Three qubits on a triangle with antisymmetric exchange, and one mode with anisotropic coupling

With Pauli matrices X, Y, Z and an untruncated oscillator a, in units of a's quantum,
H = 0.5(X₁Z₂ − Z₁X₂ − X₁Z₃ + Z₁X₃ + X₂Z₃ − Z₂X₃) + a†a + [(0.5(X₁ + X₂ + X₃) − 0.25i(Y₁ + Y₂ + Y₃))a† + h.c.].
Bound the ground energy E from below, by sums of squares and by constraints on the ground state's moments.

Bounds are rounded outwards (lower ones down, upper ones up). Gaps and percentages come from the printed numbers, unless stated otherwise.

H is real and commutes with the relabelling (2 → 1, 3 → 2, 1 → 3) and the relabelling (3 → 1, 1 → 2, 2 → 3). A Ritz state with up to 16 quanta gives E ≤ −2.31912, which is S ≈ 0.587 below the uncoupled level at −1.732. Dropping the square A†A with A = 0.5(X₁ + X₂ + X₃) − 0.25i(Y₁ + Y₂ + Y₃) + a leaves −0.9375 − 0.25(Z₁ + Z₂ + Z₃) − 0.5(X₁X₂ − X₁Z₂ + Z₁X₂ + X₁X₃ + X₁Z₃ − Z₁X₃ + X₂X₃ − X₂Z₃ + Z₂X₃) − 0.125(Y₁Y₂ + Y₁Y₃ + Y₂Y₃), so E ≥ −2.6116, a gap of 0.50 S.

Any other squares A†A may be dropped too, if what remains acts on the qubits alone. Letting A combine a, a† and qubit operators of the same symmetry gives −2.3409, closing 93% of that gap. No single further pair of terms, a symmetrized Pauli operator times a lowering and a raising operator, gains much.

Pruned and rounded, such a certificate is H = R + Σ Qᵢⱼvᵢ†vⱼ, with Q positive semidefinite and given by its lower triangle:
v = (X₁ + X₂ + X₃, i(Y₁ + Y₂ + Y₃), X₁Z₂ + Z₁X₃ + X₂Z₃, Z₁X₂ + X₁Z₃ + Z₂X₃, i(Z₁Y₂ + Y₁Z₃ + Z₂Y₃), a, a†),
Q = [0.252; −0.027, 0.14; −0.004, −0.061, 0.034; −0.005, −0.061, 0.023, 0.034; −0.009, −0.009, 0.005, 0.005, 0.002; 0.458, −0.162, 0.043, 0.043, −0.008, 0.929; 0.042, 0.088, −0.043, −0.043, −0.008, 0, 0.071].
Expanding reproduces H's terms with oscillators, here up to adjoints and relabelling:
X₁a: 0.458 + 0.042 = 0.5
iY₁a: 0.162 + 0.088 = 0.25
a†a: 0.929 + 0.071 = 1
X₁Z₂a: 0.043 − 0.043 = 0
Z₁X₂a: 0.043 − 0.043 = 0
iZ₁Y₂a: 0.008 − 0.008 = 0
What remains is R = −1.457 − 0.008(Z₁ + Z₂ + Z₃) − 0.306(X₁X₂ + X₁X₃ + X₂X₃) + 0.5(X₁Z₂ − Z₁X₂ − X₁Z₃ + Z₁X₃ + X₂Z₃ − Z₂X₃) − 0.308(Y₁Y₂ + Z₁Z₂ + Y₁Y₃ + Z₁Z₃ + Y₂Y₃ + Z₂Z₃) + 0.008(X₁X₂Z₃ + X₁Z₂X₃ + Y₁Y₂Z₃ + Y₁Z₂Y₃ + Z₁X₂X₃ + Z₁Y₂Y₃) + 0.03Z₁Z₂Z₃, whose lowest eigenvalue gives E ≥ −2.389. This short version closes 76% of the first gap.

Allowing every A that is linear in the oscillator is the same as minimizing ⟨H⟩ over moments of degree 2 with all ⟨A†A⟩ ≥ 0, and gives −2.3213. An eigenstate also has ⟨[H, O]⟩ = 0, which that optimum violates. Of the most violated cases, these four gain most, with shares from unrounded bounds:
[H, X₁Y₂Y₃a] = 0.25i(X₁Y₂ + X₁Y₃) − 0.5Y₂Y₃ + 0.5i(X₁Y₂Z₃ + X₁Z₂Y₃) − 0.25Z₁Y₂Y₃ − i(X₂Y₃a − Y₂X₃a) − X₁Y₂Y₃a + i(X₁Y₂Z₃a² + X₁Y₂Z₃a†a + X₁Z₂Y₃a² + X₁Z₂Y₃a†a) + 0.5(Z₁Y₂Y₃a² − Z₁Y₂Y₃a†a) has the mean 0.015. Imposed alone, it closes 3.9% of what is left.
[H, X₁Z₂a] = −0.5Z₂ + 0.25(X₁X₂ − Z₁Z₂) − 0.5iX₁Y₂ − 0.5X₁Z₂X₃ + 0.25iX₁Z₂Y₃ − X₁Z₂a − i(X₁Y₂Z₃a − Y₁Z₂X₃a) − 0.5(X₁X₂a² − X₁X₂a†a − Z₁Z₂a² + Z₁Z₂a†a) − i(X₁Y₂a² + X₁Y₂a†a) has the mean −0.010. Imposed alone, it closes 3.1% of what is left.
[H, Z₁X₂a] = −0.5Z₁ + 0.25(X₁X₂ − Z₁Z₂) − 0.5iY₁X₂ − 0.5Z₁X₂X₃ + 0.25iZ₁X₂Y₃ − Z₁X₂a + i(Y₁X₂Z₃a − Z₁Y₂X₃a) − 0.5(X₁X₂a² − X₁X₂a†a − Z₁Z₂a² + Z₁Z₂a†a) − i(Y₁X₂a² + Y₁X₂a†a) has the mean −0.010. Imposed alone, it closes 3.1% of what is left.
[H, X₁X₂X₃a] = −0.5(X₁X₂ + X₁X₃ + X₂X₃) − 0.25(X₁X₂Z₃ + X₁Z₂X₃ + Z₁X₂X₃) − i(X₁Y₂a − Y₁X₂a − X₁Y₃a + Y₁X₃a + X₂Y₃a − Y₂X₃a) − X₁X₂X₃a + 0.5(X₁X₂Z₃a² − X₁X₂Z₃a†a + X₁Z₂X₃a² − X₁Z₂X₃a†a + Z₁X₂X₃a² − Z₁X₂X₃a†a) has the mean −0.0069. Imposed alone, it closes 1.1% of what is left.
A ground state has ⟨O†[H, O]⟩ ≥ 0 as well, since O cannot lower its energy. One case limits the fourth moment:
O = a²: ⟨X₁a†²a + X₂a†²a + X₃a†²a − 0.5i(Y₁a†²a + Y₂a†²a + Y₃a†²a) + 2a†²a²⟩ ≤ 0.

In the table O runs over the products whose commutator fits the degree, and ⟨Oᵢ†[H, Oⱼ]⟩ is a positive matrix. A row keeps the bound from a subset of its constraints if that came out higher.
constraints | moments | lower bound | gap/S | time
degree 2: squares | 75 | −2.3213 | 0.0037 | 30 ms
and [H, O] | 75 | −2.32009 | 0.0017 | 30 ms
and O†[H, O] | 75 | −2.32009 | 0.0017 | 0.1 s
degree 4: squares alone | 185 | −2.3213 | 0.0037 | 0.2 s
and O†[H, O] for O = a² | 185 | −2.31971 | 0.0010 | 0.2 s
and [H, O] | 185 | −2.31931 | 3.2e-4 | 0.2 s
and O†[H, O] | 185 | −2.31931* | 3.2e-4 | 7 s
*Proved, but the solver was too inaccurate to tell whether these constraints give more.
Squares of degree 4 alone gain nothing, as their quartic terms cannot cancel. The solver's residuals are bounded with the ground state's ‖aᵏψ‖ ≤ 2.25ᵏ, which follows from taking those powers for O. Maximizing ⟨H⟩ under the last row's constraints gives E ≤ −2.303 with no trial state.

With ⟨H⟩ held below the Ritz bound, the sixth row encloses these moments of the equal mixture of ground states:
moment | first row's optimum (uncertified) | proved
⟨X₁Z₂⟩ | within 1e-4 of 0 | [−0.02, 0.02]
⟨Z₁X₂⟩ | within 1e-4 of 0 | [−0.02, 0.02]
⟨X₁a⟩ | −1.445 | [−1.445, −1.441]
⟨iY₁a⟩ | −0.108 | [−0.106, −0.103]
⟨a²⟩ | 2.087 | [2.083, 2.089]
⟨a†a⟩ | 2.177 | [2.164, 2.170]